The Lipkin–Meshkov–Glick model with 50 fermions: bounds from sums of squares

50 fermions occupy two 50-fold levels a distance 12 apart, in the multiplet of largest quasi-spin. They have the pair-scattering term −(S₊² + S₋²)/2 and an exchange term 0.5 (S_x² + S_y²). On the 51 states of S = 25, with [S_x, S_y] = iS_z,
H = −0.5 S_x² + 1.5 S_y² + 12 S_z.
Bound the lowest eigenvalue E.

Bounds are rounded outwards (lower ones down, upper ones up). Gaps and percentages come from the printed numbers, unless stated otherwise.

A coherent state along the unit vector n has ⟨S_x²⟩ = 612.5 n_x² + 12.5, so ⟨H⟩ = −306.25 n_x² + 918.75 n_y² + 300 n_z + 12.5. At n = (√0.7599, 0, −0.49), E ≤ −367.21. At the unrounded minimum the curvatures of ⟨H⟩/S are 18.62 and 98.00, so harmonic fluctuations would lower its −367.219 by (√98.00 − √18.62)²/4, to −375.015 (uncertified). With m the projection on the unrounded best n, the states m = 24 and 23 lie 58.3 and 114 above m = 25, and |⟨25|H|23⟩| ≈ 28.3. Mixing m ≥ 23 gives E ≤ −373.858, m ≥ 21 gives E ≤ −375.081, m ≥ 17 gives E ≤ −375.431 and m ≥ 9 gives E ≤ −375.463.

Berezin–Lieb. H is an integral over coherent-state projectors, which resolve the identity, of a function found by S_x → 26 n_x and S_x² → 26·26.5 n_x² − 13. So E is at least that function's minimum on the sphere. The function is −344.5 n_x² + 1033.5 n_y² + 312 n_z − 13. Adding 344.5 (n² − 1) and completing squares, E ≥ −13 − 344.5 − 156²/344.5 ≥ −428.15.

Real squares. Adding 0.5 times the Casimir S_x² + S_y² + S_z² = 650 gives H + 325 = 2 S_y² + 0.5 S_z² + 12 S_z. Completing each square, E ≥ −325 − 6²/0.5 ≥ −397.00. Equality would need the sharp values S_y = 0 and S_z = −12, against ΔS_x ΔS_y ≥ |⟨S_z⟩|/2 = 6. Complex squares A†A, with A linear in the spin, could also use the commutators, but here the best of them give only −396.86.

Diagonalization gives E ≤ −375.4707, which is about 8.25 below the best coherent state's −367.219. Gaps are shares of that 8.25. The harmonic estimate is too high by 5.5%. The best sums of squares of polynomials of degree d in the spin give these bounds, beside the (uncertified) moments of their dual solutions. Each row has its own certificate, which isn't printed.
d | operators | E ≥ | gap | ⟨S_x²⟩ | ⟨S_y²⟩ | ⟨S_z²⟩ | ⟨S_z⟩ | time
1 | 4 | −396.8582 | 259% | 506.66 | 0.07 | 143.27 | −11.97 | 20 ms
2 | 9 | −376.2543 | 9.5% | 460.78 | 4.58 | 184.64 | −12.73 | 50 ms
3 | 16 | −375.5295 | 0.71% | 462.78 | 5.09 | 182.14 | −12.65 | 0.2 s
4 | 25 | −375.4799 | 0.11% | 463.51 | 5.15 | 181.34 | −12.62 | 0.4 s
exact | – | −375.4708 | – | 463.64 | 5.17 | 181.19 | −12.62 | –

For other spins, with the linear terms multiplied by S/25, the energy, that scale and each method's gap are below. The row S = 25 uses the figures above, and the others unrounded ones.
S | E ≤ | scale | Berezin–Lieb | real squares | d = 1 | d = 2
6 | −21.08 | 3.06 | 410% | 133% | 129% | 2.6%
25/2 | −92.12 | 4.62 | 573% | 222% | 219% | 12%
25 | −375.47 | 8.25 | 639% | 261% | 259% | 9.5%
50 | −1519.50 | 16.1 | 649% | 270% | 269% | 4.8%
100 | −6114.63 | 31.8 | 653% | 274% | 274% | 2.4%